The transverse-field Ising model on a 13-site fragment of the body-centred cubic lattice, at Γ = 1

With Pauli matrices on 13 sites, H = C − Γ Σ Xᵢ and C = Σ J ZᵢZⱼ over 15 bonds:
J = −1 on 1–2, 1–3, 2–4, 3–4, 4–6, 5–8, 5–9, 6–9, 6–11, 7–10, 7–11, 8–12, 9–12, 10–13, 11–13
Bound the lowest energy E₀.

Bounds are rounded outwards (lower ones down, upper ones up), and the values g(b) are rounded down before they are summed. Errors come from the printed bounds.

C is least, −15, in 2 configurations, such as all up. So −15 − 13×1 = −28 ≤ E₀ ≤ −15. Give each site half of its bonds' energy, of size at most ½Σ|J|. Xᵢ anticommutes with that, so E₀ ≥ −9×√(1² + 1²) − 4×√(1² + 1.5²) ≥ −19.940.

No off-diagonal element is positive, so E₀ ≥ min Hψ/ψ over configurations, for any ψ > 0 (Barta). Take ψ = r^(C/2) with r = 0.657. If flipping site i raises C by 2bᵢ, then Hψ/ψ = Σ g(bᵢ) with g(b) = −b/2 − 0.657ᵇ, which is at least −1.784 at b = 3, −1.432 at 2, −1.157 at 1, −1 at 0, −1.023 at −1, −1.317 at −2, −2.027 at −3. The worst configuration at each value of C:
C | configurations | down spins of the worst | Hψ/ψ
−15 | 2 | {} | 4g(3) + 9g(2) ≥ −20.024
−13 | 6 | {1,2,3,4} | 2g(3) + 9g(2) + 2g(1) ≥ −18.77
−11 | 42 | {1} | 4g(3) + 6g(2) + 2g(0) + g(−2) ≥ −19.045
−9 | 110 | {4} | 2g(3) + 7g(2) + g(1) + 2g(0) + g(−3) ≥ −18.776
−7 | 330 | {2,3} | 3g(3) + 6g(2) + g(−1) + 3g(−2) ≥ −18.918
−5 | 702 | {1,4} | 2g(3) + 6g(2) + g(1) + 3g(−2) + g(−3) ≥ −19.295
−3 | 1170 | {1,2,3,4,8,9} | g(3) + 6g(2) + g(1) + g(−1) + 3g(−2) + g(−3) ≥ −18.534
−1 | 1734 | {2,3,6} | 6g(2) + 2g(1) + 3g(−2) + 2g(−3) ≥ −18.911
1 | 1734 | {1,4,9} | g(3) + 4g(2) + 2g(0) + g(−1) + 3g(−2) + 2g(−3) ≥ −18.54
3 | 1170 | {1,2,3,4,8,9,11} | 4g(2) + g(1) + 2g(0) + 3g(−2) + 3g(−3) ≥ −18.917
5 | 702 | {1,4,8,9} | g(3) + 3g(2) + g(−1) + 6g(−2) + 2g(−3) ≥ −19.059
7 | 330 | {1,2,3,4,8,9,10,11} | 3g(2) + g(1) + 6g(−2) + 3g(−3) ≥ −19.436
9 | 110 | {1,4,8,9,10} | g(3) + 2g(0) + g(−1) + 7g(−2) + 2g(−3) ≥ −18.08
11 | 42 | {1,4,8,9,11} | g(2) + 2g(0) + 6g(−2) + 4g(−3) ≥ −19.442
13 | 6 | {2,3,8,9,10,11} | 2g(−1) + 9g(−2) + 2g(−3) ≥ −17.953
15 | 2 | {1,4,8,9,10,11} | 9g(−2) + 4g(−3) ≥ −19.961
So Barta's bound is E₀ ≥ −20.024.

The eigenvector certifies −18.06091 ≤ E₀ ≤ −18.06090. It has mean X ≈ 0.50, and weight ≈ 0.41 on the 2 minima of C. Optimized Barta and Rayleigh bounds, with sizes counted after symmetry, and errors from that upper end relative to the 3.0609 that it gains below −15:
  log ψ ∝ C (1 parameter): −20.012 (64%) and −17.463 (20%)
  a weight per bond (3 parameters): −19.875 (59%) and −17.485 (19%)
  + ZᵢZⱼ at distance 2 (7 parameters, 0.1 s): −18.562 (16%) and −17.849 (6.9%)
  + all ZᵢZⱼ (13 parameters, 0.1 s): −18.402 (11%) and −17.995 (2.2%)
  + any function of each bᵢ (15 parameters, 0.1 s): −18.310 (8.1%) and −18.013 (1.6%)
Minimizing ⟨H⟩ subject only to ⟨O†O⟩ ≥ 0 needs no enumeration. It gives −18.526 (15%; 43 moments) with O spanned by 1 and single Paulis, −18.526 (15%; 67 moments) with bond ZZ too and −18.137 (2.5%; 271 moments, 0.3 s) with all bond strings.

The two simple lower bounds at other fields, each retuned:
Γ | anticommutation ≥ | r | Barta ≥ | E₀ ≤
0.25 | −15.36 | 0.4 | −15.43 | −15.18
3 | −41.88 | 0.8502 | −41.90 | −40.30
10 | −130.90 | 0.9514 | −130.92 | −130.37